An electron in a hard sphere with a field gradient and a magnetic field

In atomic units and without spin, H = ½(p + A)² − 20(2z² − x² − y²), with A = 4(−y, x, 0), in the continuum ball r < 1, with ψ = 0 at its wall. Enclose E, the lowest level with L_z = −2 and even parity in z. Levels are counted within that sector.

Bounds are rounded outwards (lower ones and floors down, upper ones up). Gaps come from the printed numbers.

Split off U = −20(2z² − x² − y²) + 8(x² + y²), which is at least −40 in the ball. The rest, including 4L_z, separates, and local energies bound its first levels:
level | orbital | at least | with U = −40
1 | 3d | 8.60 | −31.40
2 | 5g | 25.47 | −14.53
3 | 4d | 33.35 | −6.65
4 | 7i | 47.25 | 7.25
5 | 6g | 60.50 | 20.50
6 | 5d | 67.92 | 27.92
7 | 9l | 73.80 | 33.80

Try f = r²(1 − r)Y(2, −2), where Y(ℓ, m) are normalized spherical harmonics with Condon–Shortley signs.
  (2z² − x² − y²)Y(2, −2) = r²[−(4/7)Y(2, −2) + (2√3/7)Y(4, −2)], and ⟨r²⟩ = 28/55.
  (x² + y²)Y(2, −2) = r²[(6/7)Y(2, −2) − (2√3/21)Y(4, −2)], and ⟨r²⟩ = 28/55.
With ⟨½p²⟩ = 18, E ≤ 18 − 8 + 64/11 + 192/55 ≤ 19.31, and the variance is 227.0. Temple's bound E ≥ ⟨H⟩ − variance/(ρ − ⟨H⟩) needs a floor ρ under level 2 but above ⟨H⟩, and −14.53 is too low.

To raise it, replace U by sU − 40(1 − s), so that every level rises with s. A floor ρ for one level then stays valid at larger s. There, each negative root of (H − ρ)v = μ(H − ρ)²v in a basis gives a floor ρ + 1/μ for one of the levels below (Lehmann). With 56 polynomials, and each s chosen beforehand from their Ritz values:
s | floor used | new floors, from level 1 | seconds, given the matrices
0.1 | 33.80 for level 7 | −26.62, −10.52, −1.95, 11.07, 24.51, 32.59 | 0.004
0.25 | 32.59 for level 6 | −19.53, −4.59, 5.10, 16.75, 30.50 | 0.004
0.6 | 30.50 for level 5 | −3.47, 8.94, 21.56, 29.82 | 0.003
0.75 | 29.82 for level 4 | 3.15, 14.68, 28.58 | 0.002
1 | 28.58 for level 3 | 13.72, 24.27 | 0.003
With ρ = 24.27 as the floor for level 2, the single function f gives E ≥ 19.309 − 227.0/4.961 ≥ −27. Four orthogonal functions, each normalized, do better:
function | row of H | row of H² | coefficient
r²(1 − r)Y(2, −2) | 19.309, 9.882, −6.079, 0 | 599.82, 1098.78, −354.32, −188.77 | 30
r²(1 − r)(r − 7/10)Y(2, −2) | 9.882, 48.442, −3.771, −4.661 | 1098.78, 4296.71, −478.94, −823.39 | −7
r⁴(1 − r)Y(4, −2) | −6.079, −3.771, 31.392, 17.628 | −354.32, −478.94, 1996.75, 4181.65 | 7
r⁴(1 − r)(r − 11/14)Y(4, −2) | 0, −4.661, 17.628, 81.883 | −188.77, −823.39, 4181.65, 15249.94 | −2
That mixture has ⟨H⟩ ≈ 14659.344/1002 ≈ 14.630, ⟨H²⟩ ≈ 228362.7/1002 ≈ 227.91 and variance 13.9, so 13.1 ≤ E ≤ 14.7.

Lehmann's lower bound is Temple's for the best mixture. Here it and Ritz's upper bound use polynomials in r, x, y and z that vanish at the wall, and Δ ≈ 10.6 is the distance to level 2.
degree | functions | Lehmann from 24.27 | Ritz | gap/Δ | seconds, given the matrices
3 | 1 | −27 | 20 | 4.4 | 0.004
4 | 2 | 12.3 | 16.3 | 0.38 | 0.003
5 | 4 | 13.0 | 14.9 | 0.18 | 0.003
6 | 6 | 13.64 | 14.14 | 0.047 | 0.004
7 | 9 | 13.71 | 13.89 | 0.017 | 0.003
9 | 16 | 13.723 | 13.734 | 0.0010 | 0.003
11 | 25 | 13.72350 | 13.72425 | 7.1e-5 | 0.005
13 | 36 | 13.723948 | 13.724005 | 5.4e-6 | 0.004
16 | 56 | 13.72400159 | 13.72400172 | 1.2e-8 | 0.007
The first floor, −14.53, is below E itself.

The best function has ⟨2z² − x² − y²⟩ ≈ 0.0645 (f has −0.291) and ⟨x² + y²⟩ ≈ 0.276 (f has 0.436), and its largest weights are 0.7771 on Y(2, −2), 0.2069 on Y(4, −2), 0.0155 on Y(6, −2), 4.6e-4 on Y(8, −2) and 7.0e-6 on Y(10, −2) (uncertified).

Scaling the applied fields:
factor | steps in s | level 2's floor before | after | lower | upper
0.1 | 1 | 28.67 | 32.46 | 16.3247 | 16.3248
0.3 | 1 | 19.07 | 30.47 | 15.8247 | 15.8248
0.7 | 3 | −0.13 | 26.70 | 14.8467 | 14.8468
1 | 5 | −14.53 | 24.27 | 13.7240 | 13.7241
1.3 | 5 | −28.93 | 22.46 | 11.7956 | 11.7957